A particle in an octomino

· A B C ·
D E · F G
H · · · ·

A to H are unit squares. Bound the lowest eigenvalue λ of the continuum −∇² in the lettered region, with ψ = 0 on its walls. Is the five-point finite-difference eigenvalue a bound here?

Bounds are rounded outwards (lower ones down, upper ones up). Gaps and percentages come from the printed bounds.

Enlarging the region lowers λ, so the enclosing 5×3 box gives λ ≥ π²(1/25 + 1/9) ≥ 1.491. Rounding it into a disc of the same area 8 also lowers it (Faber–Krahn), so λ ≥ 2.4048²π/8 ≥ 2.271. Along a wall-to-wall chord of length ℓ, the kinetic energy is at least π²/ℓ² per unit probability. Summed over the axis-parallel chords through a point, 1/ℓ² is 1/9 + 1/4 = 13/36 in A and C; 1/4 + 1/4 = 1/2 in D, E and F; 1/9 + 1 = 10/9 in B; 1/4 + 1 = 5/4 in G and H. So λ ≥ 13π²/36 ≥ 3.564.

The inscribed 3×1 rectangle ABC gives λ ≤ 10π²/9 ≤ 10.97. A better trial state mixes the normalized ground states of four rectangles, each extended by zero: u₁ on ABC (3×1, level 10.97), u₂ on AE (1×2, level 12.34), u₃ on CF (1×2, level 12.34) and u₄ on DE (2×1, level 12.34). Where they overlap, (∫uᵢuⱼ, ∫∇uᵢ·∇uⱼ) is (0.214, 0.767) for u₁u₂ and u₁u₃; (0.360, 1.78) for u₂u₄. These are rounded to the safe side, and ψ = 10u₁ + 7u₂ + 5u₃ + 4u₄ has ∫ψ² ≥ 261.52 and ∫|∇ψ|² ≤ 2491.36, so λ ≤ 9.527.

Hersch's method gives each shared edge its own number p, and adds p∫ψ² over that edge to the energy on one side and −p∫ψ² on the other, which changes nothing in total. Each square then separates into intervals with these Robin coefficients at their ends (∞ at walls), and λ is at least the lowest square's level. The table gives each interval's two coefficients and its ground state, with rounded constants and coordinates measured within the square, and adds up the exact levels, each rounded down.

square | x ends: ground state | y ends: ground state | level ≥
A | (∞, 1.7): sin(2.22x) | (−0.4, ∞): sin(1.26(1−y)) | 4.94 + 1.59 = 6.53
B | (−1.7, −0.4): cosh(1.84(1−x) − 0.22) | (∞, ∞): sin(πy) | −3.39 + 9.86 = 6.47
C | (0.4, ∞): sin(1.79(1−x)) | (0.5, ∞): sin(1.84(1−y)) | 3.20 + 3.37 = 6.57
D | (∞, −0.5): sin(1.17x) | (1.9, ∞): sin(2.27(1−y)) | 1.35 + 5.14 = 6.49
E | (0.5, ∞): sin(1.84(1−x)) | (∞, 0.4): sin(1.79y) | 3.37 + 3.20 = 6.57
F | (∞, 1.9): sin(2.27x) | (∞, −0.5): sin(1.17y) | 5.14 + 1.35 = 6.49
G | (−1.9, ∞): sinh(1.80(1−x)) | (∞, ∞): sin(πy) | −3.24 + 9.86 = 6.62
H | (∞, ∞): sin(πx) | (∞, −1.9): sinh(1.80y) | 9.86 − 3.24 = 6.62

Hence λ ≥ 6.47, set by B. Subdividing tightens this. Each row below uses the optimal p on its grid for the lower bound, and Rayleigh–Ritz with piecewise biquadratic functions for the upper one. Graded parts grow as 1:3:5:… from both ends.

parts per side | numbers p | functions | lower | upper | gap/upper | time
1 | 7 | 15 | 6.54 | 8.40 | 22% | 8 ms
2 equal | 46 | 93 | 7.30 | 8.26 | 12% | 20 ms
4 equal | 220 | 441 | 7.74 | 8.19 | 5.5% | 30 ms
8 equal | 952 | 1905 | 7.96 | 8.16 | 2.5% | 0.1 s
8 graded | 952 | 1905 | 8.039 | 8.139 | 1.2% | 0.1 s
16 graded | 3952 | 7905 | 8.107 | 8.136 | 0.36% | 0.5 s

The certificate's 6.47 closes 64% of the gap between the chords' 3.564 and the upper bound 8.136.

On a box, the five-point Laplacian always underestimates λ. On this region it gives, in floating point:

spacing | inner points | eigenvalue | verdict
1/2 | 15 | 8.154 | too high
1/3 | 46 | 8.379 | too high
1/4 | 93 | 8.374 | too high
1/6 | 235 | 8.315 | too high
1/8 | 441 | 8.272 | too high
1/12 | 1045 | 8.224 | too high
1/16 | 1905 | 8.199 | too high
1/24 | 4393 | 8.174 | too high

So it is not a lower bound here.